Classical Heisenberg spins on the stacked kagome lattice, with J₁, J₁′, J₂ and J₄

The infinite stacked kagome lattice consists of the integer points (x, y, z) with x and y not both even, with metric R² = x² + xy + y² + z². Each site has a classical unit vector S in three dimensions, and H = Σ J Sᵢ·Sⱼ, counting each pair once, with couplings labelled by symmetry class.

class | R² | example | pairs per site
1 | 1 | (1,0,0) to (0,1,0), Δz = 0 | 2
1′ | 1 | (1,0,0) to (1,0,1), Δz = ±1 | 1
2 | 2 | (0,1,0) to (1,0,1) | 4
4 | 4 | (−1,0,0) to (0,1,1), Δz = ±1 | 4

Bound the ground-state energy per site, E₀, for (J₁, J₁′, J₂, J₄) = (3, 2, 3, 2), (−20, −3, −12, 11), (3, 2, −1, 1) and (5, −4, 1, 1).

The Luttinger–Tisza method relaxes |S| = 1 on every site to ⟨|S|²⟩ = 1 on average. The energy is then a quadratic form in Fourier modes, so E₀ ≥ min λ(k), where λ is the lowest eigenvalue of Λ = ½ Σ J e^(ik·r), summed over the separations r from one sublattice to another. Here k·r = ux + vy + wz, and the sublattices are those of (0,1,0), (1,0,0) and (1,1,0). The nonzero upper entries are
Λ₁₁ = Λ₂₂ = Λ₃₃ = J₁′ cos w
Λ₁₂ = J₁ cos(u−v) + J₂(cos(u−v+w) + cos(u−v−w)) + J₄(cos(u+v+w) + cos(u+v−w))
Λ₁₃ = J₁ cos u + 2J₂ cos u cos w + J₄(cos(u−2v+w) + cos(u−2v−w))
Λ₂₃ = J₁ cos v + 2J₂ cos v cos w + J₄(cos(2u−v+w) + cos(2u−v−w))

Symmetric points of the zone, with some exact eigenvalues, are:
k₁ = (0°, 0°, 0°): J₁′ − J₁ − 2J₂ − 2J₄ (×2), 2J₁ + J₁′ + 4J₂ + 4J₄
k₂ = (90°, 0°, 0°): J₁′ + 2J₄ − J₁ − 2J₂, J₁′, J₁ + J₁′ + 2J₂ − 2J₄
k₃ = (60°, −60°, 0°): (J₁ + 2J₁′ + 2J₂ − 4J₄)/2 (×2), J₁′ + 4J₄ − J₁ − 2J₂
k₄ = (0°, 0°, 180°): 2J₁ − J₁′ − 4J₂ − 4J₄, 2J₂ + 2J₄ − J₁ − J₁′ (×2)
k₅ = (90°, 0°, 180°): 2J₂ − J₁ − J₁′ − 2J₄, −J₁′, J₁ − J₁′ − 2J₂ + 2J₄
k₆ = (120°, 60°, 180°): 2J₂ − J₁ − J₁′ − 4J₄, (J₁ − 2J₁′ − 2J₂ + 4J₄)/2 (×2)

For (3, 2, 3, 2), in terms of each class's mean C = ⟨Sᵢ·Sⱼ⟩, the energy per site is E = 6C₁ + 2C₁′ + 12C₂ + 8C₄ ≥ −28. A squared sum of the spins a, b, c, … of a cluster is never negative, and averaging it over the cluster's symmetry images constrains these means. Brackets give the classes of its pairs.
On the triangle a (−1,1,0), b (0,1,0), c (1,0,1) [ab in class 1; bc in 2; ac in 4], ⟨|a + b + 2c|²⟩ = 6 + 2C₁ + 4C₂ + 4C₄, so L₁ = 3 + C₁ + 2C₂ + 2C₄ ≥ 0.
On the square a (1,0,0), b (0,1,0), c (1,0,1), d (0,1,1) [ab, cd in 1; ac, bd in 1′; ad, bc in 2], ⟨|a + b + c + d|²⟩ = 4 + 4C₁ + 4C₁′ + 4C₂, so L₂ = 1 + C₁ + C₁′ + C₂ ≥ 0. So E + 16 = 4L₁ + 2L₂ + 2(1 + C₂) ≥ 0.
In floating point, λ = −11, −3, 1, −16, −3, −7 at the symmetric points. The least found is −16, at k₄.
Collinear spins at azimuth k·r + φ on the site at r (one φ for each sublattice), with k = (0°, 0°, 180°), φ = (0°, 0°, 0°), all at polar angle 90° (as whenever none is given), have C = (1, −1, −1, −1) and E = −16. So E₀ = −16. Relative to the size of the upper bound, the gaps were 75% (bonds) and 0 (squares). The lower bound used only ⟨|S|²⟩ = 1, so it holds for every mode. The uniform mode has eigenvalue 28, so at magnetization M, E ≥ −16 + 44M², and a field h ≥ 88, which adds −hM, saturates the spins.

For (−20, −3, −12, 11), E = −40C₁ − 3C₁′ − 48C₂ + 44C₄ ≥ −135.
On the sites of L₂, ⟨|a + b − c − d|²⟩ = 4 + 4C₁ − 4C₁′ − 4C₂, so L₃ = 1 + C₁ − C₁′ − C₂ ≥ 0.
On the tetrahedron a (1,0,0), b (0,1,0), c (1,−1,1), d (1,0,1) [ab, cd in 1; ad in 1′; ac, bd in 2; bc in 4], ⟨|2b + 2c − a − d|²⟩ = 10 − 8C₁ + 2C₁′ − 8C₂ + 8C₄, so L₄ = 5 − 4C₁ + C₁′ − 4C₂ + 4C₄ ≥ 0. So E + 69 = 4L₃ + 11L₄ + 10(1 − C₁′) ≥ 0.
Here λ = −47, −69, −47, −33, −23, −45 at the symmetric points. The least found is −69, at k₂.
Coplanar spins with k = (120°, 0°, 0°), φ = (0°, 180°, 180°) have C = (2/3, 1, 2/3, 1/6) and E = −163/3. Noncoplanar spins with periods (0,0,1), (4,0,0), (0,4,0), pointing along [1,−1,0] at (1,0,0); [0,−1,1] at (0,1,0); [1,0,1] at (1,1,0); [−1,1,0] at (3,0,0); [0,1,1] at (2,1,0); [1,1,0] at (1,2,0); [0,1,−1] at (0,3,0); [−1,0,1] at (3,1,0); [1,0,−1] at (1,3,0); [−1,−1,0] at (3,2,0); [0,−1,−1] at (2,3,0); [−1,0,−1] at (3,−1,0), have C = (1/2, 1, 1/2, −1/2) and E = −69. So E₀ = −69. The gaps were 96% (bonds) and 0 (squares).

For (3, 2, −1, 1), E = 6C₁ + 2C₁′ − 4C₂ + 4C₄ ≥ −16.
On (1,0,0), (0,1,0), (1,1,0) [all pairs in class 1], ⟨|a + b + c|²⟩ = 3 + 6C₁, so L₅ = 1 + 2C₁ ≥ 0.
On (1,0,0), (0,1,0), (1,1,1) [ab in 1; ac, bc in 2], L₆ = ⟨|a + b − c|²⟩ = 3 + 2C₁ − 4C₂ ≥ 0. So E + 11 = 2L₅ + L₆ + 2(1 + C₁′) + 4(1 + C₄) ≥ 0.
Here λ = −1, 1, 1/2, −5, −9, −11 at the symmetric points. The least found is −11, at k₆.
Coplanar spins with k = (120°, 60°, 180°), φ = (0°, 180°, 0°) have C = (−1/2, −1, 1/2, −1) and E = −11. So E₀ = −11. The gaps were 45% (bonds) and 0 (squares).

For (5, −4, 1, 1), E = 10C₁ − 4C₁′ + 4C₂ + 4C₄ ≥ −22.
On the sites of L₁, L₇ = ⟨|a + b + c|²⟩ = 3 + 2C₁ + 2C₂ + 2C₄ ≥ 0. So E + 13 = 3L₅ + 2L₇ + 4(1 − C₁′) ≥ 0.
Here λ = −13, −9, −7, 3, −1, −3 at the symmetric points. The least found is −13, at k₁.
Coplanar spins with k = (0°, 0°, 0°), φ = (0°, −120°, 120°) have C = (−1/2, 1, −1/2, −1/2) and E = −13. So E₀ = −13. The gaps were 69% (bonds) and 0 (squares).